Barta's bound for the Heisenberg model on a 16-site fragment of the body-centred cubic lattice

For 16 spins 1/2, H = Σ Sᵢ·Sⱼ over 30 bonds: 1–3, 1–4, 1–5, 2–6, 2–7, 2–8, 3–7, 3–9, 4–7, 4–8, 4–9, 4–10, 5–9, 5–10, 5–11, 6–12, 7–12, 7–13, 8–12, 8–13, 8–14, 9–13, 9–15, 10–13, 10–14, 10–15, 11–15, 12–16, 13–16, 14–16. Bound the lowest energy E with total Sᶻ = 0, and the step from E to the lowest energy with Sᶻ = 1.

Bounds are rounded outwards (lower ones down, upper ones up) unless marked “about”. Errors and the step's range come from the printed bounds.

Rotating the sublattice {1,6…11,16} by π about z (Marshall) makes every exchange element −1/2, so E ≥ min Hψ/ψ for any ψ > 0 on the 12,870 configurations with 8 spins down. By Lieb–Mattis the ground state has spin (8 − 8)/2 = 0, so E is its energy. If a counts antiparallel bonds, ψ = 1 has Hψ/ψ = 7.5 − a. As a is at most 30 and averages 30×2×8×8/(16×15) = 16, −22.5 ≤ E ≤ −8.500.

Take ψ = tᵃ with t = 1.22. Exchanging an antiparallel bond's spins adds −½t^(the change in a) to the diagonal energy. The worst configuration at 11 of the 22 values of a:
a | configurations | down spins of the worst | Hψ/ψ
30 | 2 | {2,3,4,5,12,13,14,15} | −7.5 − ½(2t⁻³ + 4t⁻⁴ + 2t⁻⁵ + 10t⁻⁶ + 4t⁻⁷ + 8t⁻⁸) ≥ −12.153
26 | 8 | {1,6…11,14} | −5.5 − ½(t⁴ + t⁻² + 3t⁻³ + 6t⁻⁴ + 3t⁻⁵ + 9t⁻⁶ + t⁻⁷ + 2t⁻⁸) ≥ −11.372
24 | 60 | {1,2,7,9,10,11,12,14} | −4.5 − ½(4 + 3t⁻¹ + 4t⁻² + t⁻³ + 6t⁻⁴ + 2t⁻⁵ + 3t⁻⁶ + t⁻⁷) ≥ −11.652
22 | 152 | {1,6,7,8,9,11,13,14} | −3.5 − ½(t⁴ + 2t² + 1 + 2t⁻¹ + 5t⁻² + 4t⁻³ + 7t⁻⁴) ≥ −11.777
20 | 502 | {2,3,5,8,10,12,13,15} | −2.5 − ½(2t⁴ + 2t² + 1 + 4t⁻¹ + 7t⁻² + 2t⁻³ + 2t⁻⁴) ≥ −11.697
18 | 1398 | {2,3,5,8,9,12,14,15} | −1.5 − ½(4t⁴ + 6 + 6t⁻¹ + 2t⁻²) ≥ −12.062
16 | 2190 | {1,4,6,8,9,12,14,15} | −0.5 − ½(2t⁴ + t³ + 3t² + 5t + 5) ≥ −11.406
14 | 1616 | {1,4,6,8,10,12,14,15} | 0.5 − ½(4t⁴ + 2t³ + 4t² + 4t) ≥ −11.164
12 | 490 | {1,2,4,5,6,8,10,14} | 1.5 − ½(8t⁴ + 2t³ + 2t²) ≥ −10.666
10 | 102 | {1,2,3,5,6,7,11,12} | 2.5 − ½(t⁶ + t⁵ + 4t⁴ + 4t³) ≥ −8.563
8 | 12 | {1,2,3,4,6,7,8,12} | 3.5 − ½(2t⁶ + 2t⁵ + 4t⁴) ≥ −6.931
The other values of a give at least −11.642, so E ≥ −12.153. Raising t worsens the row a = 18, and lowering it a = 30. Numerically, those values of a hold 10% and 14% of the true state's weight.

For comparison, H is the sum of the stars of 2, 3 and 5 bonds around {1,6…11,16}, with the minima −(2 + 2)/4, −(3 + 2)/4 and −(5 + 2)/4, so E ≥ −2×1 − 2×1.25 − 4×1.75 = −11.5.

The eigenvector certifies −10.69155 ≤ E ≤ −10.69154. Barta's and Rayleigh's bounds, each optimized, with parameters counted after symmetry and errors relative to that upper end:
  tᵃ (1 parameter): −12.094 (13%) and −10.265 (4.0%)
  a factor per bond (15 parameters, 0.2 s): −11.585 (8.4%) and −10.473 (2.0%)
  + pairs at distance 2 (38 parameters, 1 s): −11.332 (6.0%) and −10.588 (0.97%)
  + all pairs (56 parameters, 4 s): −11.110 (3.9%) and −10.627 (0.60%)
Rayleigh's best t is about 1.288, and at its unrounded value Barta's bound is about −13.3.

With 7 spins down, such functions give [−10.701, −10.126]. So by them alone the singlet–triplet gap lies between −10.701 + 10.627 = −0.074 and −10.126 + 11.11 = 0.984, which doesn't even show its sign. That sector's eigenvector certifies [−10.16636, −10.16635], and the two eigenvectors narrow the difference to [0.52518, 0.5252].